An exciton in a polarizable monolayer

The Rytova–Keldysh attraction with screening length r₀ = 1 is v = ∫₀^∞ e^(−t) dt/√(r² + t²). In excitonic units the relative motion in the continuum plane has H = −½∇² + V, with V = −v. Enclose E, the lowest level with angular momentum m = 0.

Bounds are rounded outwards (lower ones down, upper ones up), and coefficients so as to lower each tangent and raise the parabola. Gaps and percentages come from the printed numbers.

Near 0, v ≈ ln(1.123/r) + r, and far out v ≈ 1/r − 1/r³. Since V ≥ −1/r, the Coulomb level with no nodes, n = 1/2, gives E ≥ −1²/(2·0.5²) = −2. V is convex in 1/r, so it lies above its tangent at r = 0.61, −0.396 − 0.3993/r. Hence E ≥ −0.396 − 0.3993²/(2·0.5²) ≥ −0.715. V is concave in r², so it lies below the parabola −0.775 + 0.09738r² that touches at r = 1.5. Its frequency is ω = √0.19476, so E ≤ −0.775 + ω ≤ −0.333.

The positive function ψ = (r + 0.53)^(0.4717) exp(−1.04r) has
  Hψ/ψ = V − 0.5408 + 0.075/r + 0.935568/(r + 0.53) + 0.124599555/(r + 0.53)².
Interval arithmetic shows that this exceeds −0.559 everywhere, so by Barta's theorem E does too.
Some values, each from the unrounded v:
r | r·v | V | tangent | parabola | Hψ/ψ
0.04 | 0.135 | −3.37 | −10.4 | −0.775 | −0.0140
0.1 | 0.251 | −2.51 | −4.39 | −0.774 | −0.502
0.3 | 0.470 | −1.57 | −1.73 | −0.766 | −0.548
0.6 | 0.637 | −1.06 | −1.06 | −0.740 | −0.551
0.9 | 0.731 | −0.813 | −0.840 | −0.696 | −0.555
1 | 0.755 | −0.755 | −0.795 | −0.678 | −0.556
2 | 0.881 | −0.441 | −0.596 | −0.385 | −0.555
3 | 0.930 | −0.310 | −0.529 | 0.101 | −0.551
6 | 0.977 | −0.163 | −0.463 | 2.73 | −0.545

Temple's E ≥ ⟨H⟩ − variance/(ρ − ⟨H⟩) needs a floor ρ under all but one level of m = 0. The tangent at r = 2.7, with n = 3/2, gives −0.041 − 0.809²/(2·1.5²) ≥ −0.1865. That is used as ρ. The trial φ = (1 + 1.3r)exp(−1.3r) has Hφ = (1.69 − 1.0985r)exp(−1.3r) + Vφ, so ⟨H⟩ ≈ 0.2817 − 0.8291 = −0.5474, the first term being kinetic, with variance 0.0131. Subtracting 0.0131/0.361 gives E ≥ −0.584.

Lehmann's and Ritz's bounds from (1 + αr)exp(−αr), with a geometric sequence of α chosen afresh in each row. The moments (uncertified) are Ritz's, and the variance is that of the mixture with the highest Temple bound. Gaps are relative to the binding at the best upper bound.
functions | first α | ratio | ⟨r⟩ | ⟨v⟩ | variance | lower | upper | gap/binding | seconds, given the α
1 | 1.3 | – | 1.20 | 0.829 | 0.013 | −0.584 | −0.547 | 0.067 | 0.05
2 | 1.2 | 3 | 1.25 | 0.814 | 0.0015 | −0.5536 | −0.5494 | 0.0076 | 0.03
3 | 1.2 | 3 | 1.26 | 0.814 | 5.0e-4 | −0.5508 | −0.5494 | 0.0025 | 0.03
5 | 0.4 | 3 | 1.26 | 0.812 | 3.1e-4 | −0.55007 | −0.54947 | 0.0011 | 0.04
8 | 0.6 | 2 | 1.26 | 0.814 | 9.7e-6 | −0.549556 | −0.549534 | 4.0e-5 | 0.2
12 | 0.3 | 2 | 1.26 | 0.814 | 1.8e-6 | −0.5495429 | −0.5495386 | 7.8e-6 | 0.1
17 | 0.5 | 1.5 | 1.26 | 0.814 | 1.3e-7 | −0.54954119 | −0.54954083 | 6.6e-7 | 0.1

So −0.54954119 ≤ E ≤ −0.54954083. Half of the variance comes from r < 0.074 with one function, and from r < 2.7e-4 with 17. Relative to the binding energy, the earlier lower bounds fall short of the best upper one by 264% (Coulomb), 30% (tangent) and 1.7% (Barta). With reduced mass 0.2 and mean permittivity 4.5, the units are 1.19 nm and 269 meV, and the binding is about 148 meV.

Varying r₀:
r₀ | tangent | parabola | lower | upper
0.35 | −1.18 | −0.437 | −0.89343 | −0.89341
0.7 | −0.862 | −0.372 | −0.65705 | −0.65703
1 | −0.715 | −0.333 | −0.54955 | −0.54954
1.4 | −0.592 | −0.293 | −0.45887 | −0.45885
2.8 | −0.3864 | −0.2149 | −0.30626 | −0.30624